Is there a gap in a chain of 3 species with biased exchange?

Each site of an infinite chain has the states |0⟩, |1⟩, |2⟩, and H = Σhᵢ, where hᵢ acts on 2 consecutive sites as 3P₁ + P₂ + P₃ + (1/4)P₄, with orthogonal projectors on
P₁: 2|01⟩ − 3|10⟩
P₂: |02⟩ − 4|20⟩
P₃: 2|12⟩ − 3|21⟩
P₄: the span of |11⟩, |22⟩
Bound Δ, the infimum of the positive spectrum over all finite defects and domain walls between zero-energy states.

All bounds are rounded outwards (lower ones down, upper ones up). The percentage after “at least” comes from the printed bounds, and is rounded down.

The moves conserve the counts N(1) and N(2). Up to period 3, the repeating pattern on which no term acts is 0.

Upper bounds. H maps a finite defect in such patterns only to other shapes and positions of it, and any positive level among these is at least Δ (z is the Bloch phase per step, tried at ±1). A search of hundreds of defects for low levels gave these examples:
- …000 2 000… only hops, in steps of 1. On it 17H = 17 − 4z − 4z⁻¹. At z = 1 this is 9/17.
- …000 1 000… only hops, in steps of 1. On it 13H = 39 − 18z − 18z⁻¹. At z = 1 this is 3/13.

On 3 sites, h₁+h₂ splits the strings on which it acts into connected classes:
001 010 100: [[12,−18,0], [−18,39,−18], [0,−18,27]]/13, eigenvalues 0, 21/13, 57/13
002 020 200: [[1,−4,0], [−4,17,−4], [0,−4,16]]/17, eigenvalues 0, 13/17, 21/17
011 101 110: [[61,−72,0], [−72,156,−72], [0,−72,121]]/52, characteristic polynomial 2704x³ − 17576x² + 25405x − 3999, eigenvalues 0.179, 1.85, 4.47
012 021 102 120 201 210: [[272,−102,−306,0,0,0], [−102,166,0,0,−52,0], [−306,0,472,−52,0,0], [0,0,−52,276,0,−102], [0,−52,0,0,412,−306], [0,0,0,−102,−306,612]]/221, eigenvalues 0, 0.681, 0.902, 1.40, 3.19, …
022 202 220: [[21,−16,0], [−16,68,−16], [0,−16,81]]/68, characteristic polynomial 4624x³ − 11560x² + 8125x − 1317, eigenvalues 0.231, 0.902, 1.37
111 (and 1 more with this spectrum): 1/2
112 121 211 (and 1 more with this spectrum): [[29,−24,0], [−24,52,−24], [0,−24,49]]/52, characteristic polynomial 2704x³ − 6760x² + 4325x − 557, eigenvalues 0.172, 0.770, 1.56

Lower bounds. Let εₘ be the least nonzero level of m consecutive terms with open ends. Terms more than 1 apart commute, so their products are ≥ 0, and ‖h‖ ≤ 3. Squaring the block and adding its translates, as Knabe did, then gives Δ ≥ (mεₘ − 3)/(m − 1), which no length below makes positive. A semidefinite program also finds a γ for which H² − γH splits into positive m-term pieces and positive distant products, so Δ ≥ γ.
m | largest matrix | εₘ ≥ | in the class of | unknowns in the program | γ | seconds
2 | 6 | 0.1717 | 112 | 5 | 0.0519 | 0.02
3 | 12 | 0.1321 | 0112 | 47 | 0.230769 | 0.05
4 | 30 | 0.1150 | 00112 | – | not run | 0.02
5 | 90 | 0.1070 | 000112 | – | not run | 0.03
6 | 210 | 0.1030 | 0000112 | – | not run | 0.3

A short certificate, checked exactly, is M = (11/15){h₁,h₂} + (4/15){h₂,h₃} + {h₁,h₃} + ΣᵢΣ_P aᵢ(P) g(P) Pᵢ ≥ 0, where h = Σg(P) P:
projector | g | a₁, a₂, a₃ | g − Σa
P₁ | 3 | 66/65, 18/13, 24/65 | 3/13
P₂ | 1 | 1/3, 1/3, 4/39 | 3/13
P₃ | 1 | 0, 1/2, 7/26 | 3/13
P₄ | 1/4 | −2/5, 1/3, 67/780 | 3/13
The anticommutators have total weight 1 at each distance up to 2, as in H², and farther terms commute and have products ≥ 0. So the translates of M add up to at most H² − (3/13)H, and Δ ≥ 3/13. On the tightest classes of connected states on which a term acts, M is
0001 0010 0100 1000: [[288,−720,432,0], [−720,2592,−3060,1188], [432,−3060,5598,−2970], [0,1188,−2970,1782]]/845, eigenvalues 0 (×2), 1.54, 10.6
0011 0101 0110 1001 1010 1100: eigenvalues 0.00397, 0.102, 1.85, 2.63, …
the 12 strings connected to 0112: eigenvalues 0.00574, 0.126, 0.161, 0.449, …
the 12 strings connected to 0122: eigenvalues 0.0153, 0.0693, 0.185, 0.276, …
1112 1121 1211 2111: eigenvalues 0.0101, 0.262, 0.810, 1.75

The certificate meets the last defect's level, so Δ = 3/13 exactly. The level ε₆ ≤ 0.1031, with <1, 1, 5, 18, 62, 14% of its energy on successive terms, lies at least 55% below Δ: the ends put it inside the bulk gap.